Completing the square for LiH₃⁵⁺ as a trigonal pyramid

Nuclei 1–3 (charge 1) are at height z = 0, 0.9 from the z axis, at azimuths 0°, 120° and 240°; nucleus 4 (charge 3) is at (0,0,1.8). They are held fixed. An electron in ℝ³, at distances r₁, …, r₄ from them, has H = −½Δ − 1/r₁ − 1/r₂ − 1/r₃ − 3/r₄ in atomic units. We bound its ground energy E from below by an inequality that holds point by point.

Bounds are rounded outwards (lower ones down, upper ones up), and the proved floor on W also leaves a small margin. Gaps, and the percentages of them closed, come from the printed numbers.

For any real vector field F, ‖∇ψ + Fψ‖² ≥ 0 shows that E is at least the infimum of W = V + ½div F − ½|F|², V being H's potential. With unit vectors uᵢ pointing away from the nuclei, div uᵢ = 2/rᵢ. So F = u₁ + u₂ + u₃ + 3u₄ cancels V exactly, but reaches |F| = 6 far away and proves only E ≥ −18.

The point group C₃v makes the sites within {1–3} equivalent. The distances are
site | to 1 | to 2 | to 3 | to 4
1 | 0 | 1.56 | 1.56 | 2.01
4 | 2.01 | 2.01 | 2.01 | 0

Keep those cusps but let F = Σ fᵢuᵢ weaken with tᵢ = rᵢ/(rᵢ + 1.5). Then V + ½div F = Σ [(fᵢ − Zᵢ)/rᵢ + ½uᵢ·∇fᵢ], Zᵢ being the charges. Tuning the coefficients, and then searching among round ones nearby, gives
f₁ = 1 − 2.6t₁ − 2.7t₁² + 2.1t₁(t₂+t₃) + 0.5t₁t₄,
f₄ = 3 − 1.9t₄ − 3.8t₄² + 1.6t₄(t₁+t₂+t₃),
and the others by symmetry. Far away every t is 1, so Σ fᵢ = 3×0.4 + 2.1 = 3.3 and W = −5.445. At some nearer points, in floating point, with W from the two rounded columns before it:
point | all tᵢ | all fᵢ | V + ½div F | ½F² | W
centroid | 0.40 0.40 0.40 0.47 | 0.29 0.29 0.29 2.16 | −4.346 | 1.561 | −5.907
midway 1–2 | 0.34 0.34 0.47 0.55 | 0.48 0.48 −0.03 1.81 | −4.241 | 1.630 | −5.871
midway 1–4 | 0.40 0.50 0.50 0.40 | 0.44 0.07 0.07 2.52 | −3.384 | 2.089 | −5.473
1.5 beyond 1, seen from the centroid | 0.50 0.66 0.66 0.69 | 0.58 −0.05 −0.05 1.88 | −1.363 | 2.751 | −4.114
1.5 beyond 4, seen from the centroid | 0.70 0.70 0.70 0.50 | 0.09 0.09 0.09 2.77 | −1.046 | 4.598 | −5.644
At a nucleus W stays finite, but can depend on the direction of approach: −4.88 ± 1.31 at 1 and −5.43 ± 0.23 at 4. The lowest value that a search finds is −6.210, at the distances 0.91, 0.90, 0.90, 1.9 from the nuclei. Points prove nothing between them, so interval arithmetic covers space, up to symmetry, with about 10000 boxes, and proves W ≥ −6.22 in all of them and beyond. Hence E ≥ −6.22.

W is concave in the coefficients, so tuning them is a convex problem. The proved floors below come from unrounded coefficients, tuned with a penalty on their size and a margin far away to spare boxes; the last column is the optimum without those, on sample points and uncertified. If ten million boxes give no proof, the penalty is raised, and the table counts only the last try. Gaps are measured from the top of −6.023 ≤ E ≤ −5.978, which 17 Sturmian shells give in 2.6 s.
terms in fᵢ | coefficients | E ≥ | gap/(−E) | boxes | time | optimum
tᵢ | 2 | −8.29 | 39% | 2000 | 0.1 s | −8.26
up to tᵢ² | 4 | −7.13 | 19% | 3000 | 0.3 s | −7.04
up to tᵢ⁴ | 8 | −6.17 | 3.2% | 30000 | 0.4 s | −6.16
up to tᵢ², tᵢtⱼ | 7 | −6.21 | 3.9% | 20000 | 0.9 s | −6.19
up to tᵢ³, tᵢtⱼ | 9 | −6.102 | 2.1% | 30000 | 0.9 s | −6.099
up to tᵢ⁴, tᵢtⱼ, tᵢ²tⱼ, tᵢtⱼ² | 17 | −6.0105 | 0.54% | 1000000 | 4.5 s | −6.0101

From the optimum −7.04, two more powers of tᵢ close 83% of the gap, and the products tᵢtⱼ instead close 80%. Leaving out one product and its symmetric partners lowers the optimum −6.19 to −6.45 for t₁t₄ (2.01 apart) and −6.28 for t₁t₂ (1.56 apart).